A pentagon in the magnetic field B = 2.5

The vertices are (0, 0), (4, 0), (6, 3), (2, 2) and (0, 1). Bound the lowest eigenvalue λ₁ of the continuum (−i∇ − A)², with curl A = B and hard walls.

Bounds, including that on |A|, are rounded outwards (lower ones down, upper ones up). Percentages come from the printed bounds.

The flux is 2.5×10/2π = 3.98 quanta. Take A = B(0.1x − 0.7y + 0.6, 0.3x − 0.1y − 0.9).

corner | A/B | squared
(0, 0) | (0.6, −0.9) | 1.17
(4, 0) | (1, 0.3) | 1.09
(6, 3) | (−0.9, 0.6) | 1.17
(2, 2) | (−0.6, −0.5) | 0.61
(0, 1) | (−0.1, −1) | 1.01

So |A| ≤ 1.09B, and by the triangle inequality no √λₙ moves faster than 1.09 per unit of B. If the bound so carried for level n exceeds Ritz value n − 1, Lehmann–Goerisch restores tight lower bounds below n. Each step thus spends at least one level. At B = 0, where Lehmann–Goerisch starts the chain from Liu's bound on a higher level, 2.7650 ≤ λ₁ ≤ 2.7651. Each row carries one bound to the next field, checks it against the Ritz value below it, and encloses λ₁ there.

at the old B | new B | carried bound | Ritz | λ₁
λ₂₆ ≥ 41.28 | 0.02 | (√41.28 − 0.0218)² ≥ 41.00 | λ₂₅ ≤ 38.99 | 2.765 to 2.766
λ₂₄ ≥ 37.97 | 0.04 | (√37.97 − 0.0218)² ≥ 37.70 | λ₂₃ ≤ 36.70 | 2.765 to 2.766
λ₂₂ ≥ 35.98 | 0.18 | (√35.98 − 0.1526)² ≥ 34.17 | λ₂₁ ≤ 33.31 | 2.768 to 2.769
λ₂₀ ≥ 32.54 | 0.22 | (√32.54 − 0.0436)² ≥ 32.04 | λ₁₉ ≤ 31.08 | 2.770 to 2.771
λ₁₈ ≥ 30.51 | 0.38 | (√30.51 − 0.1744)² ≥ 28.61 | λ₁₇ ≤ 28.03 | 2.781 to 2.782
λ₁₇ ≥ 27.78 | 0.4 | (√27.78 − 0.0218)² ≥ 27.55 | λ₁₆ ≤ 27.00 | 2.783 to 2.784
λ₁₆ ≥ 26.77 | 0.48 | (√26.77 − 0.0872)² ≥ 25.87 | λ₁₅ ≤ 25.56 | 2.791 to 2.792
λ₁₅ ≥ 25.38 | 0.62 | (√25.38 − 0.1526)² ≥ 23.86 | λ₁₄ ≤ 23.55 | 2.808 to 2.809
λ₁₄ ≥ 23.40 | 0.7 | (√23.40 − 0.0872)² ≥ 22.56 | λ₁₃ ≤ 22.26 | 2.820 to 2.821
λ₁₃ ≥ 22.12 | 0.78 | (√22.12 − 0.0872)² ≥ 21.30 | λ₁₂ ≤ 21.14 | 2.834 to 2.835
λ₁₂ ≥ 21.04 | 0.94 | (√21.04 − 0.1744)² ≥ 19.47 | λ₁₁ ≤ 19.23 | 2.865 to 2.866
λ₁₁ ≥ 19.14 | 1.06 | (√19.14 − 0.1308)² ≥ 18.01 | λ₁₀ ≤ 17.90 | 2.892 to 2.893
λ₁₀ ≥ 17.76 | 1.14 | (√17.76 − 0.0872)² ≥ 17.03 | λ₉ ≤ 16.95 | 2.912 to 2.913
λ₉ ≥ 16.84 | 1.42 | (√16.84 − 0.3052)² ≥ 14.42 | λ₈ ≤ 14.30 | 2.992 to 2.993
λ₈ ≥ 14.25 | 1.5 | (√14.25 − 0.0872)² ≥ 13.59 | λ₇ ≤ 13.46 | 3.018 to 3.019
λ₇ ≥ 13.41 | 1.78 | (√13.41 − 0.3052)² ≥ 11.26 | λ₆ ≤ 11.14 | 3.119 to 3.120
λ₆ ≥ 11.11 | 1.86 | (√11.11 − 0.0872)² ≥ 10.53 | λ₅ ≤ 10.40 | 3.151 to 3.152
λ₅ ≥ 10.37 | 2.14 | (√10.37 − 0.3052)² ≥ 8.497 | λ₄ ≤ 8.389 | 3.273 to 3.274
λ₄ ≥ 8.374 | 2.46 | (√8.374 − 0.3488)² ≥ 6.476 | λ₃ ≤ 6.384 | 3.430 to 3.431
λ₃ ≥ 6.378 | 2.5 | (√6.378 − 0.0436)² ≥ 6.159 | λ₂ ≤ 4.742 | 3.45138 to 3.45148

After 20 steps with 601 quintic functions (7.5 s), 3.45138 ≤ λ₁ ≤ 3.45148, a width of 0.015% of the magnetic shift, which is about 3.45148 − 2.7650 = 0.68648. Also 4.741 ≤ λ₂ ≤ 4.742. The Landau bound λ₁ ≥ B reaches 72% of λ₁, and the diamagnetic bound, which is the field-free 2.7650, reaches 80%. Uncertified, the field-free state has the position covariance C ≈ [0.505, 0.089; 0.089, 0.175], so its shift B² det C/tr C ≈ 0.739 in the best linear gauge is 1.08 times the true one.